Cutting a benzenoid C₃₂H₁₈ anion of eight rings into fragments: lower bounds in the Hubbard model

The neutral parent is C₃₂H₁₈, with the SMILES c1ccc2c(c1)ccc1c2cc2ccc3c4ccc5ccccc5c4cc4ccc1c2c43. Its 32 carbons, numbered in that order, have one π orbital each, and the 39 bonds are 1–2–3–4–5–6, 7–8–…–32, 1–6, 4–10, 5–7, 9–30, 12–31, 15–32, 16–25, 19–24 and 27–32. The Hamiltonian is H = −t Σ hᵢⱼ + U Σ nᵢ↑nᵢ↓, where hᵢⱼ = Σσ (c†ᵢσ cⱼσ + h.c.) hops along a bond. Here t = 1 and U = 4, so energies are in units of t.

We bound E₀, the lowest energy of this finite lattice model with 33 π electrons, using interacting pieces of at most six atoms.

Bounds are rounded outwards (lower ones down, upper ones up), unless marked “about”. Gaps and percentages come from the printed numbers.

From above, the best determinant found gives −14.640 and a matrix-product state of bond dimension 300 gives E₀ ≤ −18.983, with a hopping energy of −37.3. For a lower bound, put xᵢ = nᵢ − 1 and qᵢ = xᵢ²/2. Since Σxᵢ = 1, the on-site terms equal 4Σqᵢ + 2, and any multiple μ(Σxᵢ − 1) can be subtracted. If H is cut into pieces, E₀ is at least the sum of their lowest eigenvalues, each taken over all electron numbers N and spins S (Anderson's bound).

Start with the bonds. Each term is shared equally among those of the 39 pieces that contain it. Here μ = 2.4, which leaves a constant of 4.4. Like pieces share a row.

piece | how many | N, S | energy ≥
−h₁₂ + 2(q₁ + q₂) − 1.2(x₁ + x₂) | 10 | 2, 0 | −1.237
−h₃₄ + 2q₃ + (4/3)q₄ − 1.2x₃ − 0.8x₄ | 16 | 2, 0 | −1.350
−h₄₅ + (4/3)(q₄ + q₅) − 0.8(x₄ + x₅) | 13 | 2, 0 | −1.442

So E₀ ≥ 4.4 − 10×1.237 − 16×1.350 − 13×1.442 = −48.316. The pieces' ground states disagree: ⟨q₃⟩ is 0.138 in {2, 3} but 0.158 in {3, 4} (the symmetry-averaged trial state has 0.113). Moving a little of a term to the piece where it contributes the higher energy raises the sum.

The next table tunes the shares, then adds a free-electron piece that spans the whole graph (its minimum is −Σ|one-electron levels|), and then lets overlapping pieces trade terms Sᵢ·Sⱼ, xᵢxⱼ and longer hops that cancel in the sum. Each entry has its own tuned μ.

pieces | how many | atoms in each | equal | tuned | free piece | trades | gap/hopping energy | seconds
bonds | 39 | 2 | −48.25 | −47.99 | −34.87 | −34.87 | 43% | 5.5
stars (an atom and its neighbours) | 32 | 3–4 | −27.66 | −24.49 | −24.49 | −24.37 | 14% | 9.3
connected triples | 60 | 3 | −31.65 | −29.34 | −28.08 | −27.79 | 24% | 18
hexagons | 8 | 6 | −25.64 | −25.47 | −24.88 | −24.64 | 15% | 18
connected sets of four | 108 | 4 | −31.30 | −23.90 | −23.90 | −23.14 | 11% | 160
bonds with all their neighbours | 39 | 4–6 | −27.09 | −23.11 | −23.11 | −22.09 | 8.3% | 99

For the bonds with all their neighbours, the three steps remove 49%, 0% and 13% of the equal shares' gap. The stars end above the hexagons, although the latter have up to six atoms. Without the free piece, the tuned bonds do worse than simply dropping U, which gives about −45.15.

Here is a whole certificate on the hexagons, with the shares from the column “free piece” rounded. Here μ = 1.2, which leaves a constant of 3.2. Copies are images under the twofold symmetry of H. A piece's slack is its mean in the symmetry-averaged trial state less its bound.

piece | copies | N, S | energy ≥ | slack
−(h₁₂ + h₁₆ + h₂₃) − 0.8h₃₄ − 0.4h₄₅ − 0.9h₅₆ + 4(q₁ + q₂ + q₃ + q₆) + 2.2q₄ + 2.1q₅ − 1.2(x₁ + x₂ + x₃ + x₆) − 0.6(x₄ + x₅) | 2 | 6, 0 | −3.219 | 0.359
−0.4(h₄₅ + h₉,₁₀) − 0.5h₄,₁₀ − 0.9h₅₇ − h₇₈ − 0.8h₈₉ + 1.8q₄ + 1.9q₅ + 4(q₇ + q₈) + 2.3q₉ + 2q₁₀ − 0.6(x₄ + x₅) − 1.2(x₇ + x₈) − 0.8x₉ − 0.7x₁₀ | 2 | 6, 0 | −2.552 | 0.653
−0.3(h₉,₁₀ + h₁₂,₃₁ + h₃₀,₃₁) − 0.5h₉,₃₀ − 0.7h₁₀,₁₁ − 0.8h₁₁,₁₂ + 1.7(q₉ + q₁₂) + 2q₁₀ + 4q₁₁ + 1.8q₃₀ + 0.9q₃₁ − 0.4(x₉ + x₃₀) − 0.5(x₁₀ + x₁₂) − 1.2x₁₁ − 0.3x₃₁ | 2 | 6, 0 | −1.828 | 0.638
−0.9h₁₂,₁₃ − 0.5h₁₂,₃₁ − h₁₃,₁₄ − 0.8h₁₄,₁₅ − 0.4(h₁₅,₃₂ + h₃₁,₃₂) + 2.3q₁₂ + 4(q₁₃ + q₁₄) + 2.2q₁₅ + 1.7q₃₁ + 1.4q₃₂ − 0.7x₁₂ − 1.2(x₁₃ + x₁₄) − 0.8x₁₅ − 0.4x₃₁ − 0.5x₃₂ | 2 | 6, 0 | −2.548 | 0.518
−0.2(h₃₄ + h₄₅ + h₈₉ + h₁₁,₁₂ + h₁₂,₃₁ + h₁₄,₁₅ + h₁₆,₁₇ + h₁₉,₂₄ + h₂₃,₂₄ + h₂₆,₂₇ + h₂₇,₃₂ + h₂₉,₃₀ + h₃₁,₃₂) − 0.5(h₄,₁₀ + h₉,₃₀ + h₁₅,₁₆ + h₂₄,₂₅) − 0.1(h₅₆ + h₅₇ + h₁₂,₁₃ + h₁₈,₁₉ + h₁₉,₂₀ + h₂₇,₂₈) − 0.3(h₉,₁₀ + h₁₀,₁₁ + h₁₅,₃₂ + h₁₆,₂₅ + h₂₅,₂₆ + h₃₀,₃₁) | 1 | free | −7.901 | 1.674

So E₀ ≥ 3.2 − 2×3.219 − 2×2.552 − 2×1.828 − 2×2.548 − 7.901 = −24.995. The slacks of all copies add up to 6.010, which is this certificate's gap up to rounding, and 28% of that lies in the free piece. The best entry in the table of all the cuts gives −22.09 ≤ E₀ ≤ −18.983.